Bounds on the magnetization of the Hubbard model on a chain with four-rings, hexagons and five sites per cell at n = 7/10

Spin-½ electrons move on an infinite one-dimensional lattice with sites A, B, C, D and E in each cell. Each cell's bonds, with the far end's cell offset in brackets, are of four types:
  α: A–E
  β: B–D, C–D
  γ: B–E, E–C(1)
  δ: A–E(1), E–A(1)
Coordination numbers are 3 for A, 2 for B, C and D, and 5 for E.

  H = −Σ_bonds t T_ij + Σ_sites U d_i,

with T_ij = Σ_σ (c†_iσ c_jσ + h.c.), n_i = n_i↑ + n_i↓ and d_i = n_i↑ n_i↓. Here t = 1 and U = 1. There are n = 7/10 electrons per site, or 7/2 per cell. Let m be twice the total Sᶻ per site, and e(m) the lowest energy per site at that m. How large can m be in a ground state, with and without a field term −b m?

Bounds are rounded outwards (lower ones down, upper ones up), and the lines' intercepts down. Percentages come from the printed numbers, and the percentage of saturation is rounded up.

Lower bounds come from Anderson's argument. In a symmetry-averaged state equivalent terms have equal means, so one cell of H − μ Σ n_i − 2bSᶻ has the same mean as any cluster operator h with the same total coefficient for each type of term. That mean is at least the lowest level of h over all particle numbers, or the sum of these if several clusters share h. The equivalent sites are B ~ C. The coefficients are optimized on the sites A0 B0 D0 E0 (I) and E0 A1 E1 E2 (II), and then on A0 E0 A1 B1 C1 D1 E1, in 1 s a point. Sites are named by position, so B1 is site B of cell 1. Upper bounds are from matrix-product states of bond dimension up to 56. The gap between the two is given relative to the energy 1.147 that the lowest trial state gains over uncorrelated sites, filled at random so as to minimize just the on-site terms. These have energy 0.

At m = 1/10, with sites numbered from 1 as listed, the coefficients on four sites, at μ = −0.71 and b = 0.47, round to
  h on I = −0.39 T_14 − 2 T_23 − 2 T_24 − 0.02 d_1 + 2 d_2 + d_3 + 0.59 d_4 + 0.06 n_1 + 1.42 n_2 + 0.71 n_3 + 0.82 n_4 + 0.15 Sᶻ_1 − 1.88 Sᶻ_2 − 0.94 Sᶻ_3 − 0.91 Sᶻ_4.
  h on II = −0.61 T_23 − 2(T_12 + T_24)/2 + 1.02 d_2 + 0.41(d_1 + d_4)/2 + 0.65 n_2 − 0.11(n_1 + n_4)/2 − 1.09 Sᶻ_2 − 0.03(Sᶻ_1 + Sᶻ_4)/2.
With 0, 1, 2, … electrons the lowest levels are about 0.00, −2.45, −3.181, −3.183, −3.184, −2.49, −0.60, 3.33, 9.59 on I; 0.00, −1.52, −2.446, −2.447, −2.447, −2.427, −2.31, −0.52, 2.51 on II. The proved minima give e ≥ [−3.1841 − 2.4473 − 0.71 × 3.5 + 0.47 × 0.5]/5 ≥ −1.577. A separate certificate, not shown, has less rounded coefficients, and its own minima over all particle numbers give −1.576.

At m = 1/2, the coefficients on four sites, at μ = −1.06 and b = 1.71, round to
  h on I = −0.38 T_14 − 2 T_23 − 2 T_24 − 0.08 d_1 + 2 d_2 + d_3 + 0.51 d_4 + 0.17 n_1 + 2.12 n_2 + 1.06 n_3 + 0.12 n_4 − 0.56 Sᶻ_1 − 6.84 Sᶻ_2 − 3.42 Sᶻ_3 − 1.29 Sᶻ_4.
  h on II = −0.62 T_23 − 2(T_12 + T_24)/2 + 1.08 d_2 + 0.44(d_1 + d_4)/2 + 0.05 d_3 + 0.89 n_2 + 0.69(n_1 + n_4)/2 + 0.25 n_3 − 2.86 Sᶻ_2 − 1.61(Sᶻ_1 + Sᶻ_4)/2 − 0.52 Sᶻ_3.
The levels are about 0.00, −3.80, −4.512, −4.517, −4.521, −3.84, −1.65, 1.51, 10.37 on I; 0.00, −1.86, −1.935, −1.936, −1.932, −1.30, −0.38, 1.09, 5.23 on II. The proved minima give e ≥ [−4.5208 − 1.9360 − 1.06 × 3.5 + 1.71 × 2.5]/5 ≥ −1.179. A separate certificate with less rounded coefficients gives −1.177.

The table's other lower bounds, including all those on 7 sites, come from separate certificates that are not shown. Unless stated otherwise, what follows uses the better lower bound in each row. Full polarization is m = 7/10. Each certificate holds at every m, as a line of slope b below e(m).
m | lower bound, 4 sites | lower bound, 7 sites | upper bound | gap | the better bound's line
0 | −1.600 | −1.366 | −1.147 | 19% | −1.366
1/10 | −1.576 | −1.366 | −1.147 | 19% | −1.366
3/10 | −1.421 | −1.280 | −1.049 | 20% | −1.498 + 0.726m
1/2 | −1.177 | −1.087 | −0.915 | 15% | −2.108 + 2.042m
7/10 | −0.791 | −0.677 | −0.584 | 8.1% | –
At full polarization any large enough b will do, so no line is listed.

Without a field, no line may lie above a trial energy at the ground state's m. Here the state with m = 0 reaches −1.147, so m ≤ (−1.147 + 2.108)/2.042 ≤ 0.48. That is 69% of saturation at most. By convexity and spin reversal e(0) is the minimum, so full polarization costs at least −0.677 + 1.147 = 0.47 and at most −0.584 + 1.366 = 0.782 per site. To beat the state with m = 1/2, saturation needs b ≥ (−0.677 + 0.915)/0.2 ≥ 1.190.

In a field, m minimizes e − bm. A line a + sm and a trial value Φ of e − bm then require a + (s − b)m ≤ Φ.
  At b = 0.4 the state with m = 1/10 reaches −1.187, so m ≤ (−1.187 + 2.108)/(2.042 − 0.4) ≤ 0.57.
  At b = 0.8 the state with m = 1/2 reaches −1.315, so m ≤ (−1.315 + 2.108)/(2.042 − 0.8) ≤ 0.64.
  At b = 1.2 the state with m = 1/2 reaches −1.515, so m ≥ (−1.515 + 1.366)/(0 − 1.2) ≥ 0.12.
  At b = 1.6 the state with m = 1/2 reaches −1.715, so m ≥ (−1.715 + 1.498)/(0.726 − 1.6) ≥ 0.24.

Convexity also brackets the field that holds a given m between chords (lower limits under 0.01 are left out):
  m = 1/10: b ≤ (−0.915 + 1.366)/0.4 ≤ 1.13
  m = 3/10: b ≤ (−0.584 + 1.280)/0.4 ≤ 1.74
  m = 1/2: b ≥ (−1.087 + 1.147)/0.4 ≥ 0.15 and b ≤ (−0.584 + 1.087)/0.2 ≤ 2.52